Cluster expansion of a lattice gas on the centred rectangular lattice: how to share the energy among clusters

The infinite centred rectangular lattice consists of the integer points (x, y) with x + y even, with metric R² = x² + 2y². Each site has an occupation n = 0 or 1, and H = Σ V nᵢnⱼ + Σ W nᵢnⱼnₖ + Σ Y nᵢnⱼnₖnₗ − Σ μ nᵢ, counting each pair once, with couplings labelled by symmetry class. W₁ acts on every image of the triangle (0,0), (2,0), (1,1) (2 per site). W₂ acts on every image of the triangle (0,0), (1,1), (0,2) (2 per site). W₃ acts on every image of the straight row (0,0), (1,1), (2,2) (2 per site). Y acts on every image of the rhombus (1,−1), (0,0), (2,0), (1,1) (1 per site).

class | R² | example | pairs per site
1 | 3 | (0,0) to (1,1) | 2
2 | 4 | (0,0) to (2,0) | 1

Bound the ground-state energy per site, E₀, for (V₁, V₂, W₁, W₂, W₃, Y, μ) = (4, 2, 1, −1, 1, −1, 4), (3, 2, 1, −1, 1, 1, 19) and (8, 1, 4, −2, −2, −2, 5).

With spatial averages θ = ⟨n⟩, P = ⟨nᵢnⱼ⟩, T = ⟨nᵢnⱼnₖ⟩ and U = ⟨nᵢnⱼnₖnₗ⟩, the energy per site is E = 2V₁P₁ + V₂P₂ + 2W₁T₁ + 2W₂T₂ + 2W₃T₃ + YU − μθ. If a cluster's energy ε averages to E over its symmetry images, then E₀ ≥ min ε. Equal shares divide each coefficient by the number of such terms in the cluster. Optimized shares, from a linear program, move weight between terms that are congruent under the lattice's symmetries. Consistent marginals also allow differences of congruent products that are not in H, which average to zero too. Every bound is checked exactly on all states. The clusters need not be nested, and a site's letter also stands for its value.

sites | cluster | terms in θ, P₁, P₂, T₁, T₂, T₃, U | states up to symmetry
7 | a (0,0), b (2,0), c (−1,1), d (1,1), e (3,1), f (0,2), g (2,2) | 7, 8, 4, 6, 4, 2, 2 | 48
9 | a (1,−1), b (0,0), c (2,0), d (−1,1), e (1,1), f (3,1), g (0,2), k (2,2), l (1,3) | 9, 12, 4, 8, 8, 6, 4 | 168
12 | a (0,−2), b (2,−2), c (−1,−1), d (1,−1), e (3,−1), f (0,0), g (2,0), k (−1,1), l (1,1), m (3,1), o (0,2), p (2,2) | 12, 16, 7, 12, 12, 8, 5 | 1104

For (4, 2, 1, −1, 1, −1, 4), take particles only where x ≡ 0 mod 3 (3-site cell). Its moments (θ, P₁, P₂, T₁, T₂, T₃, U) are (1/3, 0, 0, 0, 0, 0, 0), so E₀ ≤ −4/3. The table gives a lowest state of each cluster under equal shares, and its lower bounds. Gaps, in brackets, are relative to the ordering energy (a uniformly random configuration’s energy minus this one’s), 11/16 + 4/3 = 97/48. Consistent marginals gain nothing over optimized shares on these clusters.

sites | lowest state | equal | optimized
7 | 0110001 | −12/7 (19%) | −4/3
9 | 100101001 | −16/9 (22%) | −4/3
12 | 011000110001 | −5/3 (16%) | −4/3

So E₀ = −4/3. On 7 sites equal shares pick 0110001, which, averaged over the cluster's symmetries, gives ⟨d⟩ = 0 but ⟨a⟩ = 1/2, although these are congruent.

For (3, 2, 1, −1, 1, 1, 19), take vacancies only where x ≡ 0 mod 3 (3-site cell). Its moments are (2/3, 1/3, 1/3, 0, 1/3, 0, 0), so E₀ ≤ −32/3. Gaps, in brackets, are relative to the ordering energy, −115/16 + 32/3 = 167/48. Consistent marginals gain nothing over optimized shares on these clusters.

sites | lowest state | equal | optimized
7 | 1110111 | −93/7 (75%) | −32/3
9 | 101110011 | −131/12 (7.2%) | −32/3
12 | 111011110111 | −545/42 (66%) | −32/3

So E₀ = −32/3. On 7 sites equal shares pick 1110111, which gives ⟨ad⟩ = 0 but ⟨ac⟩ = 1.

For (8, 1, 4, −2, −2, −2, 5), take particles only where x ≡ 0 mod 2 (2-site cell). Its moments are (1/2, 0, 1/2, 0, 0, 0, 0), so E₀ ≤ −2. Gaps, in brackets, are relative to the ordering energy, 13/8 + 2 = 29/8. Consistent marginals gain nothing over optimized shares on these clusters.

sites | lowest state | equal | optimized
7 | 1100011 | −33/14 (9.9%) | −2
9 | 100111001 | −41/18 (7.7%) | −2
12 | 011000110001 | −25/12 (2.3%) | −2

So E₀ = −2.

The linear programs for the two largest clusters took 0.06 s on 9 sites and 0.5 s on 12 sites.